Three strictly correlated electrons in a row of three model atoms

On a continuous line, the density ρ is a sum of normalized peaks, with weights 1 for exp(−|x|), 1.5 for exp(−2|x − 5|) and 0.5 for exp(−2|x − 8|). Pairs at distance d repel with w = exp(−d/4). V is the least mean repulsion of any plan, a joint distribution of the three positions with density ρ.

Bounds on the repulsion are rounded outwards (lower ones down, upper ones up), but the terms of a sum to the nearest. Gaps come from the printed numbers.

Let N(x) be the mean number to the left of x. For falling, convex w, Seidl's plan is optimal (Colombo, De Pascale and Di Marino): draw t uniformly from (0, 1), and put the electrons where N(x) = t, t + 1 and t + 2. It keeps the count in every interval as steady as whole numbers allow. Here the electrons' territories meet at x = 3.20 and 5.20.

To bound its energy, cut t into K equal slices. Since w is convex, a pair's mean repulsion in a slice is at least w at its mean distance (Jensen), and at most the chord of w there, drawn across all distances that the positions' ranges allow (w at the least, if they are unbounded). For K = 5, with the chords from unrounded positions:
t | ranges of the positions | mean positions | repulsion ≥ | ≤
0 to 0.2 | −∞ to −0.92, 3.20 to 4.35, 5.20 to 5.46 | −1.92, 3.96, 5.32 | 0.2299 + 0.1637 + 0.7118 ≥ 1.105 | 1.296
0.2 to 0.4 | −0.92 to −0.22, 4.35 to 4.69, 5.46 to 5.99 | −0.53, 4.54, 5.68 | 0.2815 + 0.2117 + 0.7520 ≥ 1.245 | 1.255
0.4 to 0.6 | −0.22 to 0.22, 4.69 to 4.89, 5.99 to 7.56 | 0.00, 4.80, 6.78 | 0.3012 + 0.1836 + 0.6096 ≥ 1.094 | 1.117
0.6 to 0.8 | 0.22 to 0.92, 4.89 to 5.04, 7.56 to 8.12 | 0.530, 4.966, 7.876 | 0.3299 + 0.1594 + 0.4831 ≥ 0.972 | 0.978
0.8 to 1 | 0.92 to 3.20, 5.04 to 5.20, 8.12 to ∞ | 1.764, 5.116, 8.616 | 0.4326 + 0.1803 + 0.4169 ≥ 1.029 | 1.229

Averaging over the slices, with the last upper bound standing for V in gap/V:
K | V ≥ | V ≤ | gap/V | time
1 | 1.06 | 2.61 | 142% | 0.01 s
2 | 1.08 | 1.49 | 37% | 0.01 s
5 | 1.0890 | 1.1750 | 7.9% | 0.02 s
20 | 1.0930 | 1.1049 | 1.1% | 0.07 s
100 | 1.09369 | 1.09509 | 0.13% | 0.3 s
500 | 1.093776 | 1.093971 | 0.018% | 2 s

The dual certificate is the Kantorovich potential u, whose slope at x is the leftward force from the other electrons when one is at x. With u(−∞) = 0, uncertified and from unrounded positions:
x | ρ | N(x) | the others | u′ | u
−3 | 0.025 | 0.025 | 3.5, 5.2 | 0.08 | 0.34
−2 | 0.068 | 0.068 | 3.9, 5.3 | 0.10 | 0.43
−1 | 0.18 | 0.184 | 4.3, 5.4 | 0.12 | 0.53
0 | 0.50 | 0.500 | 4.8, 6.8 | 0.12 | 0.66
1 | 0.18 | 0.816 | 5.0, 8.2 | 0.13 | 0.78
2 | 0.071 | 0.934 | 5.1, 8.7 | 0.16 | 0.93
3 | 0.052 | 0.989 | 5.2, 9.6 | 0.19 | 1.10
4 | 0.21 | 1.092 | −1.7, 5.3 | 0.12 | 1.24
5 | 1.5 | 1.747 | 0.7, 8.0 | 0.03 | 1.34
6 | 0.21 | 2.402 | −0.2, 4.7 | −0.23 | 1.15
7 | 0.096 | 2.520 | 0.0, 4.8 | −0.19 | 0.94
8 | 0.50 | 2.748 | 0.7, 5.0 | −0.16 | 0.77
9 | 0.068 | 2.966 | 2.5, 5.2 | −0.15 | 0.62

Moving the peaks, with their shapes fixed (K = 200):
centres | V ≥ | V ≤
0, 2.5, 4 | 1.65932 | 1.66031
0, 3.75, 6 | 1.34067 | 1.34142
0, 7.5, 12 | 0.77379 | 0.77423
0, 10, 16 | 0.59827 | 0.59871